Is there a complete gap above band 4 of a rectangular lattice with plane group p2mg?

An atom in the infinite continuum has H = −∇² + V with

V = −3 sin x sin y + 1.5 cos 2x cos y.

The coordinates are the phases bᵢ·r of the cell's reciprocal basis, so ∇² = ∂x² + 0.75∂y², with energies in units of ħ²b₁²/2m. Reciprocal vectors G = (h, j) have integer entries, and |G|² = h² + 0.75j². Bound Δ = min E₅(k) − max E₄(k), over the whole Brillouin zone of the primitive cell.

Bounds are rounded outwards (lower ones down, upper ones up), and squared distances are rounded up. Percentages and bounds on Δ come from the printed numbers, unless marked “before rounding” or “by slope”.

Term by term V ≥ −(3×1 + 1.5×1) = −4.5, and subdividing the cell proves V ≥ v = −3.36.

Symmetry and time reversal leave 1/4 of the zone, a quadrilateral with corners Γ = (0, 0), Y = (0, 1/2), X = (1/2, 0) and S = (1/2, 1/2), where |k|² ≤ 7/16. Plane waves up to a cutoff give upper bounds. On the rest H(k) ≥ d(G) = (|G| − |k|max)² − 3.36. If every d exceeds 1.2, subtracting Σ V|G⟩⟨G|V/(d − 1.2) over them (Schur) gives a lower matrix, whose levels below 1.2 are lower bounds at every k. Where a coarse search puts the edges, the two matrices give:

G² up to | waves | least d | E₄ at Y | E₅ at Y
3 | 11 | (√4 − 0.661)² − 3.36 ≈ −1.6 | ≤ 0.774, no lower bound | ≤ 1.043, no lower bound
6.75 | 23 | (√7 − 0.661)² − 3.36 ≈ 0.6 | ≤ 0.573, no lower bound | ≤ 0.821, no lower bound
13 | 51 | (√15.75 − 0.661)² − 3.36 ≈ 7.6 | [0.4932, 0.4968] | [0.6655, 0.6734]
27 | 95 | (√27.75 − 0.661)² − 3.36 ≈ 17.9 | [0.495038, 0.495071] | [0.669369, 0.669391]
49 | 179 | (√49.75 − 0.661)² − 3.36 ≈ 37.5 | [0.495050, 0.495051] | [0.669376, 0.669377]

With 179 waves, the symmetry points and corners show that Δ ≤ 0.67 − 0.495 = 0.175:

k | levels for V = 0 | lower bands, roughly | E₄ | E₅
Γ | 0, 3/4 (×2), 1 (×2) | −1.11, −0.98, 0.22 | [0.464, 0.465] | [0.832, 0.833]
Y | 3/16 (×2), 19/16 (×4) | −1.05, −1.05, 0.30 | [0.495, 0.496] | [0.669, 0.670]
X | 1/4 (×2), 1 (×4) | −1.05, −1.05, 0.37 | [0.367, 0.368] | [0.780, 0.781]
S | 7/16 (×4), 31/16 (×4) | −1.04, −1.04, 0.27 | [0.273, 0.274] | [1.068, 1.069]

In between, use that H(k) − |k|² is affine in k. Cut the domain into six cells and freeze the four lowest states of each centre. Their top Ritz value is at least E₄ and convex in k, so the corners prove E₄ ≤ 0.567:

corners | top Ritz value there
Γ, Y, (1/4, 1/4) | 0.541, 0.562, 0.502
Γ, (1/4, 0), (1/4, 1/4) | 0.533, 0.471, 0.500
(1/4, 0), X, (1/4, 1/4) | 0.485, 0.436, 0.467
(1/4, 1/4), Y, (1/4, 1/2) | 0.448, 0.567, 0.383
(1/4, 1/4), (1/4, 1/2), S | 0.461, 0.377, 0.301
(1/4, 1/4), X, S | 0.455, 0.471, 0.344

For E₅, cut the domain afresh, and in each cell add to the lower matrix a large multiple of the projector on the centre's four lowest states. That has rank four, so the least eigenvalue μ is still at most E₅. For any point c, μ − |k − c|² is concave in k, so its least value at the corners bounds the whole cell. With rounded entries this gives E₅ ≥ 0.606:

corners | μ there | c | squared distance to c | least difference
Γ, (0, 1/4), (1/4, 1/4) | 0.794, 0.737, 0.679 | (0.24, 0.25) | 0.105, 0.058, 0.001 | 0.678
Γ, X, (1/4, 1/4) | 0.774, 0.670, 0.715 | (0.35, 0) | 0.123, 0.023, 0.057 | 0.647
(0, 1/4), Y, (1/4, 1/4) | 0.715, 0.606, 0.754 | Y | 0.047, 0, 0.110 | 0.606
(1/4, 1/4), Y, (1/4, 1/2) | 0.751, 0.617, 0.835 | Y | 0.110, 0, 0.063 | 0.617
(1/4, 1/4), (1/4, 1/2), S | 0.716, 0.844, 1.039 | (1/4, 1/4) | 0, 0.047, 0.110 | 0.716
(1/4, 1/4), X, S | 0.744, 0.666, 1.004 | (0.46, 0.04) | 0.078, 0.003, 0.161 | 0.663

Conversely, E₄ ≥ 0.49505006 at Y and E₅ ≤ 0.66937664 there too, so Δ ≤ 0.17432658. The slack is the distance to that, as a share of its size. Now bisect the worst cell repeatedly, each half keeping its parent's bound if that is better. Here the corner values and distances aren't rounded. For comparison, the last column uses only that √(E + 3.36) has slope at most 1 in k, with at least as many cells.

cells | max E₄ ≤ | min E₅ ≥ | Δ ≥ | slack | time | Δ ≥, by slope
2 + 2 | 0.784 | 0.547 | −0.237 | 236% | 37 ms | −2.575
6 + 6 | 0.567 | 0.606 | 0.039 | 78% | 0.2 s | −1.573
24 + 24 | 0.4995 | 0.6687 | 0.1692 | 2.9% | 0.7 s | −0.592
100 + 100 | 0.49505078 | 0.66937662 | 0.17432584 | 0.00042% | 3.2 s | −0.127

So 0.17432584 ≤ Δ ≤ 0.17432658, and the gap is complete. Before rounding, the cutoff's uncertainty in the two levels behind the upper bound makes up 3.9% of this interval. Discarding the cells whose bounds rule them out puts the maximum within 0.0034 of Y and the minimum within 0.00022 of Y, up to symmetry.

The same proof at other depths gives:

V scaled by | max E₄ | min E₅ | Δ
0.25 | [1.068, 1.069] | [1.008, 1.009] | [−0.061, −0.059]
0.5 | [0.907, 0.908] | [1.000, 1.001] | [0.092, 0.094]
0.75 | [0.714, 0.715] | [0.906, 0.907] | [0.191, 0.193]
1 | [0.49505006, 0.49505078] | [0.66937662, 0.66937664] | [0.17432584, 0.17432658]

The gap opens between 0.25 and 0.5 times this depth.